# Bounds from the two-particle reduced Hamiltonian: 5 electrons in 5 orbitals of CH₃O···H···BeH with H1 2.25 Å from O and 1.29 Å from Be

The reacting complex CH₃O···H···BeH, with H1 2.25 Å from O and 1.29 Å from Be, in a straight line. We keep 5 electrons in 5 localized ROHF/6-31G orbitals of the doublet, and freeze the other 18. Filled in the mean field: 1 = σ(H1–Be), 2 = s(O). Half filled: 3 = p(O). Empty: 4 = p(Be), 5 = σ*(H1–Be).

H = Σ h_pq E_pq + ½ Σ (pq|rs) (E_pq E_rs − δ_qr E_ps), where E_pq = a†_p↑ a_q↑ + a†_p↓ a_q↓. It is defined by these rounded integrals, in units of 5 millihartree, with h_pq = h_qp and (pq|rs) = (qp|rs) = (rs|pq). Any others are zero.
h11 = −338, h22 = −588, h33 = −474, h44 = −188, h55 = −179, h12 = −9, h13 = −15, h14 = 1, h15 = −44, h23 = −11, h24 = −1, h25 = 4, h35 = 9
(11|11) = 113, (11|22) = 44, (11|33) = 44, (11|44) = 66, (11|55) = 107, (22|22) = 173, (22|33) = 148, (22|44) = 29, (22|55) = 42, (33|33) = 155, (33|44) = 29, (33|55) = 42, (44|44) = 73, (44|55) = 65, (55|55) = 109
(13|13) = 1, (14|14) = 6, (15|15) = 26, (23|23) = 26, (45|45) = 6
(11|12) = −1, (11|13) = −5, (11|15) = 21, (11|23) = 5, (22|12) = 2, (22|13) = 7, (22|15) = 7, (22|24) = 1, (22|25) = −3, (22|35) = −5, (33|12) = 2, (33|13) = 8, (33|15) = 7, (33|23) = 1, (33|24) = 1, (33|25) = −2, (33|35) = −5, (44|12) = −1, (44|13) = −3, (44|15) = −6, (44|23) = 2, (44|25) = 1, (44|35) = 2, (55|12) = −1, (55|13) = −5, (55|15) = 25, (55|23) = 5
(12|23) = 2, (14|34) = −1, (14|45) = −5, (15|23) = 2, (15|25) = −1, (15|35) = −2, (23|25) = −1, (34|45) = 1

Proved bounds are rounded outwards, and the gaps between them come from the printed numbers. Means, estimates and other approximate numbers below are rounded one at a time, so a list of them can miss its exact total in the last digit, and one that shows as zero may just be small. The bounds and gains that are used to compare choices come from unrounded coefficients, so a proof with rounded ones can differ from them. Choices that are combined are tuned again together, so their gains do not simply add.

The aim is to bound the lowest energy E of 5 electrons from below, with a proof that diagonalizes only a two-particle matrix.

## A trial state

H is small enough to diagonalize numerically, so we use the ground state and its energy to choose a short trial state, allowing up to nine configurations and 36 determinants in all. For an upper bound, mix these configurations, where |22↑00⟩ means a†_1↑ a†_1↓ a†_2↑ a†_2↓ a†_3↑ acting on the vacuum, and so on:
φ1 = |22↑00⟩
φ2 = |02↑02⟩
The determinant |22↑00⟩ has the energy −2·338 − 2·588 − 474 + 113 + 173 + 4·44 + 2·44 + 2·148 − 1 − 26 = −1507. By the Slater–Condon rules, the lower triangle of ⟨φi|H + 1507|φj⟩ is
φ1: 0
φ2: 26, 303
Take ψ = 10 φ1 − φ2. Then ⟨ψ|H + 1507|ψ⟩ = −217 and ⟨ψ|ψ⟩ = 101, so E ≤ −1507 − 217/101 ≤ −1509.14.

## Putting every pair in the lowest pair state

Each of N particles belongs to N − 1 pairs, so H is the sum over all pairs of M/(N − 1), where M = h(1) + h(2) + (N − 1) v(1, 2) is Coleman's reduced Hamiltonian for two particles, and v is the repulsion. If M's lowest eigenvalue is m, then M − m is a sum of projectors on pair states, each of which contributes the square of an operator that removes a pair. There are N(N − 1)/2 pairs, so E ≥ N m/2.

Write s12 for the singlet pair state of orbitals 1 and 2, t12 for their triplets, and so on. The diagonal of M is 2 h_pp + (N − 1)(pp|pp) for s_pp, and h_pp + h_qq + (N − 1)((pp|qq) ± (pq|pq)) for s_pq and t_pq. All eigenvalues below include the off-diagonal elements too, and were bounded in exact arithmetic.

With N = 5 electrons, the diagonal is
s11 −224, s12 −750, s13 −632, s14 −238, s15 15, s22 −484, s23 −366, s24 −660, s25 −599, s33 −328, s34 −546, s35 −485, s44 −84, s45 −83, s55 78
t12 −750, t13 −640, t14 −286, t15 −193, t23 −574, t24 −660, t25 −599, t34 −546, t35 −485, t45 −131
Its lowest singlet and triplet eigenvalues are at least −754.3 and −753.05, so E ≥ −2.5·754.3 = −1885.75.

The same can be done with the 5 holes. The completely filled state has the energy −577. Holes repel each other as electrons do, and their one-particle matrix is minus the Fock matrix of that state, h′_pq = −h_pq − Σ_r (2 (pq|rr) − (pr|rq)):
h′11 = −264, h′22 = −85, h′33 = −180, h′44 = −251, h′55 = −410, h′12 = 7, h′13 = 13, h′14 = −1, h′15 = −23, h′23 = −14, h′24 = −2, h′25 = 1, h′35 = 2

With N = 5 holes, the diagonal is
s11 −76, s12 −173, s13 −264, s14 −227, s15 −142, s22 522, s23 431, s24 −220, s25 −327, s33 260, s34 −315, s35 −422, s44 −210, s45 −377, s55 −384
t12 −173, t13 −272, t14 −275, t15 −350, t23 223, t24 −220, t25 −327, t34 −315, t35 −422, t45 −425
Its lowest singlet and triplet eigenvalues are at least −445.17 and −430.32, so E ≥ −577 − 2.5·445.17 = −1689.925.

Holes do better, so go on with holes. The bound is still about 180.8 below the upper bound.

## Limits on how the pairs can be distributed

From now on let s12 and t12 also stand for the mean numbers of hole pairs in those states, and n1 for the mean number of holes in orbital 1. Counting pairs gives 4 n1 = 2 s11 + Σ_q (s1q + t1q), over q ≠ 1. The bound lets all 10 pairs sit in one state, which fermions can't do. None of these quantities can be negative:
- 4 − Σ s, summed over all singlet states, which is half the excess of the total spin squared over its least value.
- 1 − n_p + s_pp, 2 − n_p − n_q + 2 s_pq and 6 − 3 n_p − 3 n_q + 2 t_pq, from squaring the operators that add a pair of holes (the D condition).
- n_p − 2 s_pp, n_p + s_pq − t_pq and 3 n_p − 3 s_pq − t_pq, from squaring the operators that flip a spin in p, or move a particle from p to q without or with a spin matrix (the G condition).
Subtracting any positive multiples of them from H only lowers it, and changes only the diagonal of M and a constant. Subtracting x s_pq or x t_pq lowers that element by 4x, and subtracting x n_p lowers each element by x for each of its particles in p.

Optimizing all 71 quantities together shows that they could raise the bound to about −1566.65 (computed, not proved), and we look for a short proof that comes close to that. We add a few quantities at a time, and stop when the rest would close little of the gap to the upper bound.

## Round 1

The bound so far would be reached by about these numbers of pairs, after sharing out any under 0.1 among the rest:
s11 = 0.3, s15 = 0.87, s35 = 1, s55 = 7.83
They imply n ≈ (0.37, 0.00, 0.25, 0.00, 4.38), against (0.02, 0.00, 1.00, 2.00, 1.98) in ψ. That puts more than two holes in orbital 5. By itself a quantity can help only if it is negative for these numbers, and it can be used most heavily if it is nearly zero in ψ. Each table has a selection of the quantities not yet subtracted. Of those that are clearly negative, it has up to seven that are most negative compared with their effect on M, and any with Σ s. Of those that are clearly positive, it has the one that is smallest in ψ. The last column is what each quantity would add alone, with the best multiples (computed, not proved).

| quantity | for these numbers | in ψ | gain |
| --- | --- | --- | --- |
| 4 − Σ s | −6.00 | 0.00 | 22.3 |
| 1 − n3 + s33 | 0.75 | 0.00 | 0.0 |
| n5 − 2 s55 | −11.28 | 0.00 | 28.4 |
| 6 − 3 n1 − 3 n5 + 2 t15 | −8.25 | 0.00 | 58.9 |
| 2 − n2 − n5 + 2 s25 | −2.38 | 0.02 | 30.8 |
| 6 − 3 n2 − 3 n5 + 2 t25 | −7.15 | 0.06 | 57.1 |
| 6 − 3 n3 − 3 n5 + 2 t35 | −7.90 | 0.03 | 23.0 |
| 6 − 3 n4 − 3 n5 + 2 t45 | −7.15 | 0.00 | 14.7 |

Optimizing these together, and leaving out those that add little, leads us to subtract
16.4(6 − 3 n1 − 3 n5 + 2 t15) + 17.9(6 − 3 n2 − 3 n5 + 2 t25)

This leaves the constant 205.8 to pay, and the diagonal of M becomes
s11 22.4, s12 −70.1, s13 −214.8, s14 −177.8, s15 10.1, s22 629.4, s23 484.7, s24 −166.3, s25 −170.4, s33 260, s34 −315, s35 −319.1, s44 −210, s45 −274.1, s55 −178.2
t12 −70.1, t13 −222.8, t14 −225.8, t15 −329.1, t23 276.7, t24 −166.3, t25 −313.6, t34 −315, t35 −319.1, t45 −322.1
Its lowest singlet and triplet eigenvalues are at least −324.05 and −332.68, so E ≥ −577 − 2.5·332.68 − 205.8 = −1614.5.

## Round 2

The bound so far would be reached by about these numbers of pairs, after sharing out any under 0.1 among the rest:
t14 = 0.58, t15 = 0.34, t34 = 1.41, t45 = 7.67
They imply n ≈ (0.23, 0.00, 0.35, 2.42, 2.00).

| quantity | for these numbers | in ψ | gain |
| --- | --- | --- | --- |
| 4 − Σ s | 4.00 | 0.00 | 0.0 |
| 1 − n4 + s44 | −1.42 | 0.00 | 9.9 |
| 1 − n5 + s55 | −1.00 | 0.01 | 24.2 |
| 6 − 3 n2 − 3 n4 + 2 t24 | −1.25 | 0.00 | 2.9 |
| n3 + s34 − t34 | −1.06 | 0.00 | 1.8 |
| 2 − n4 − n5 + 2 s45 | −2.42 | 0.00 | 6.1 |
| n4 + s45 − t45 | −5.26 | 0.02 | 13.4 |
| n5 + s45 − t45 | −5.67 | 0.00 | 12.5 |

Optimizing these together with the ones subtracted earlier, and leaving out those that add little, leads us to subtract, in all,
1.7(4 − Σ s) + 11.8(1 − n4 + s44) + 23.8(1 − n5 + s55) + 14.4(6 − 3 n1 − 3 n5 + 2 t15) + 15.4(6 − 3 n2 − 3 n5 + 2 t25) + 3.5(2 − n4 − n5 + 2 s45)

This leaves the constant 228.2 to pay, and the diagonal of M becomes
s11 17.2, s12 −76.8, s13 −214, s14 −161.7, s15 24.7, s22 621.2, s23 484, s24 −151.7, s25 −157.3, s33 266.8, s34 −292.9, s35 −298.5, s44 −219.8, s45 −266.2, s55 −239
t12 −83.6, t13 −228.8, t14 −216.5, t15 −305.3, t23 269.2, t24 −158.5, t25 −287.3, t34 −299.7, t35 −305.3, t45 −293
Its lowest singlet and triplet eigenvalues are at least −308.71 and −308.7, so E ≥ −577 − 2.5·308.71 − 228.2 = −1576.975.

## Round 3

The bound so far would be reached by about these numbers of pairs, after sharing out any under 0.1 among the rest:
s14 = 0.13, s15 = 0.15, s34 = 0.49, s35 = 1.14, s45 = 0.68, s55 = 1.29, t14 = 0.18, t15 = 1.01, t25 = 0.65, t34 = 1.26, t35 = 1.53, t45 = 1.49
They imply n ≈ (0.37, 0.16, 1.11, 1.06, 2.31).

| quantity | for these numbers | in ψ | gain |
| --- | --- | --- | --- |
| n1 − 2 s11 | 0.37 | 0.00 | 0.0 |
| 2 − n1 − n5 + 2 s15 | −0.38 | 0.00 | 1.0 |
| n1 + s15 − t15 | −0.49 | 0.02 | 1.5 |
| 2 − n2 − n5 + 2 s25 | −0.47 | 0.02 | 2.0 |
| n2 + s25 − t25 | −0.49 | 0.00 | 2.0 |
| 6 − 3 n3 − 3 n5 + 2 t35 | −1.18 | 0.03 | 0.4 |
| 3 n3 − 3 s35 − t35 | −1.64 | 0.03 | 1.4 |
| 6 − 3 n4 − 3 n5 + 2 t45 | −1.12 | 0.00 | 5.2 |

Optimizing these together with the ones subtracted earlier, and leaving out those that add little, leads us to subtract, in all,
2.3(4 − Σ s) + 43.9(1 − n4 + s44) + 35.4(1 − n5 + s55) + 4.5(2 − n1 − n5 + 2 s15) + 15.1(6 − 3 n1 − 3 n5 + 2 t15) + 10.4(2 − n2 − n5 + 2 s25) + 15.6(6 − 3 n2 − 3 n5 + 2 t25) + 12.8(2 − n4 − n5 + 2 s45) + 8.7(6 − 3 n4 − 3 n5 + 2 t45)

This leaves the constant 380.3 to pay, and the diagonal of M becomes
s11 32.8, s12 −56.8, s13 −205, s14 −85.2, s15 62.3, s22 645.6, s23 497.4, s24 −70.8, s25 −162.5, s33 269.2, s34 −223, s35 −231.5, s44 −210.8, s45 −206.1, s55 −153.8
t12 −66, t13 −222.2, t14 −142.4, t15 −239.7, t23 280.2, t24 −80, t25 −213.3, t34 −232.2, t35 −240.7, t45 −230.5
Its lowest singlet and triplet eigenvalues are at least −243.79 and −243.79, so E ≥ −577 − 2.5·243.79 − 380.3 = −1566.775.

## Where the slack is

As we saw, all the quantities together give about −1566.65. They only change the diagonal of M. The full D, Q and G conditions, whose squares also mix different orbitals, would give about −1509.56 with the same limit on the spin (both computed, not proved).

The lower bound is at most 57.64 below the upper bound. Evaluating each nonnegative part in ψ shows where that slack lies.

| part | slack |
| --- | --- |
| 2.3(4 − Σ s) | 0.00 |
| 43.9(1 − n4 + s44) | 0.00 |
| 35.4(1 − n5 + s55) | 0.35 |
| 4.5(2 − n1 − n5 + 2 s15) | 0.00 |
| 15.1(6 − 3 n1 − 3 n5 + 2 t15) | 0.00 |
| 10.4(2 − n2 − n5 + 2 s25) | 0.21 |
| 15.6(6 − 3 n2 − 3 n5 + 2 t25) | 0.93 |
| 12.8(2 − n4 − n5 + 2 s45) | 0.00 |
| 8.7(6 − 3 n4 − 3 n5 + 2 t45) | 0.00 |
| the pairs above the lowest eigenvalue of M | 56.14 |
| rounding of the total and of the rows above | 0.01 |

## Result

So, rounding outwards, −1566.78 ≤ E ≤ −1509.14 is proved for this Hamiltonian. The window is 57.64 wide (about 288 millihartree). Diagonalizing in floating point gives E ≈ −1509.55, which isn't part of the proof.